Eleven impenetrable particles of unequal masses

Point particles of masses 3, 2, 6, 6, 6, 2, 3, 6, 2, 2 and 4 keep that order in a hard box of length 1. H = −Σ(1/mᵢ)∂ᵢ², and ψ vanishes at every contact, so this is a billiard in an 11-simplex. Bound its ground energy E, in units of π².

Bounds are rounded outwards (lower ones down, upper ones up). Percentages come from the printed bounds.

Equal masses m are free fermions with E = 506/m, and adding mass lowers E, so 253/3 ≤ E ≤ 253.

Let s₀, …, s₁₁ be the gaps. Their product φ is positive, and its local energy Hφ/φ, whose minimum is a lower bound (Barta), is 2/(3s₀s₁) + 1/(s₁s₂) + 1/(3s₂s₃) + 1/(3s₃s₄) + 1/(3s₄s₅) + 1/(s₅s₆) + 2/(3s₆s₇) + 1/(3s₇s₈) + 1/(s₈s₉) + 1/(s₉s₁₀) + 1/(2s₁₀s₁₁). Apply AM–GM with the weights (8, 8, 4, 5, 4, 8, 6, 4, 8, 7, 7)/69. The resulting monomial is least at s = (8, 16, 12, 9, 9, 12, 14, 10, 12, 15, 14, 7)/138, so π²E ≥ 8×69³/(7⁷·8⁸·9¹⁸·10¹⁰·12³⁶·14³⁵·15¹⁵·16⁴⁰·18⁶·24²⁰·28⁷·30⁵)^(1/69), or E ≥ 95.46.

Dropping the kinetic energy of every (k + 1)-th particle turns it into a wall that may stand anywhere. A block between walls costs e/length², and by Hölder the blocks together cost at least (Σ∛e)³. Unequal blocks are triangles and tetrahedra, certified by finite elements. Their e and all cube roots are rounded down.

k | frozen particles | blocks' masses and e | cost
1 | 1, 3, 5, 7, 9, 11 | (2) 1/2; (6) 1/6; (2) 1/2; (6) 1/6; (2) 1/2 | (0.793 + 0.550 + 0.793 + 0.550 + 0.793)³ ≥ 42.10
1 | 2, 4, 6, 8, 10 | (3) 1/3; (6) 1/6; (6) 1/6; (3) 1/3; (2) 1/2; (4) 1/4 | (0.693 + 0.550 + 0.550 + 0.693 + 0.793 + 0.629)³ ≥ 59.68
2 | 1, 4, 7, 10 | (2, 6) 1.555; (6, 2) 1.555; (6, 2) 1.555; (4) 1/4 | (1.158 + 1.158 + 1.158 + 0.629)³ ≥ 69.07
2 | 2, 5, 8, 11 | (3) 1/3; (6, 6) 5/6; (2, 3) 2.062; (2, 2) 5/2 | (0.693 + 0.941 + 1.272 + 1.357)³ ≥ 77.47
2 | 3, 6, 9 | (3, 2) 2.062; (6, 6) 5/6; (3, 6) 1.214; (2, 4) 1.821 | (1.272 + 0.941 + 1.066 + 1.221)³ ≥ 91.12
3 | 1, 5, 9 | (2, 6, 6) 3.665; (2, 3, 6) 4.415; (2, 4) 1.821 | (1.541 + 1.640 + 1.221)³ ≥ 85.30
3 | 2, 6, 10 | (3) 1/3; (6, 6, 6) 7/3; (3, 6, 2) 4.622; (4) 1/4 | (0.693 + 1.326 + 1.665 + 0.629)³ ≥ 80.23
3 | 3, 7, 11 | (3, 2) 2.062; (6, 6, 2) 3.665; (6, 2, 2) 5.063 | (1.272 + 1.541 + 1.717)³ ≥ 92.95
3 | 4, 8 | (3, 2, 6) 4.358; (6, 2, 3) 4.358; (2, 2, 4) 5.629 | (1.633 + 1.633 + 1.778)³ ≥ 128.3

Each particle moves in k of its k + 1 rows, so E ≥ 42.10 + 59.68 ≥ 101.7, E ≥ (69.07 + 77.47 + 91.12)/2 ≥ 118.8 and E ≥ (85.30 + 80.23 + 92.95 + 128.3)/3 ≥ 128.9. From above, try Πsᵃ, with a power a for each gap.

gap | adjacent Σ1/m | a | Σ(1/m)/(2a − 1) | mean s
s₀ | 1/3 | 5/4 | 2/9 | 3.5/47.5 = 0.074
s₁ | 1/3 + 1/2 = 5/6 | 7/4 | 1/3 | 4.5/47.5 = 0.095
s₂ | 1/2 + 1/6 = 2/3 | 3/2 | 1/3 | 4/47.5 = 0.084
s₃ | 1/6 + 1/6 = 1/3 | 5/4 | 2/9 | 3.5/47.5 = 0.074
s₄ | 1/6 + 1/6 = 1/3 | 5/4 | 2/9 | 3.5/47.5 = 0.074
s₅ | 1/6 + 1/2 = 2/3 | 3/2 | 1/3 | 4/47.5 = 0.084
s₆ | 1/2 + 1/3 = 5/6 | 7/4 | 1/3 | 4.5/47.5 = 0.095
s₇ | 1/3 + 1/6 = 1/2 | 3/2 | 1/4 | 4/47.5 = 0.084
s₈ | 1/6 + 1/2 = 2/3 | 3/2 | 1/3 | 4/47.5 = 0.084
s₉ | 1/2 + 1/2 = 1 | 7/4 | 2/5 | 4.5/47.5 = 0.095
s₁₀ | 1/2 + 1/4 = 3/4 | 3/2 | 3/8 | 4/47.5 = 0.084
s₁₁ | 1/4 | 5/4 | 1/6 | 3.5/47.5 = 0.074

With Σ(2a + 1) = 47.5 and the fourth column's sum, Dirichlet's integral gives π²E ≤ 46.5×45.5×(141/40)/4. A polynomial factor improves on it:

degree | terms | E ≤ | excess over 128.9 | time
0 | 1 | 189.0 | 47% | 5 ms
1 | 12 | 186.5 | 45% | 7 ms
2 | 78 | 173.2 | 34% | 10 ms
3 | 364 | 169.6 | 32% | 0.2 s

So 128.9 ≤ E ≤ 169.6, where the lower bound is that of k = 3. The last trial state has the mean gaps (0.070, 0.095, 0.087, 0.070, 0.070, 0.087, 0.095, 0.081, 0.088, 0.101, 0.091, 0.065).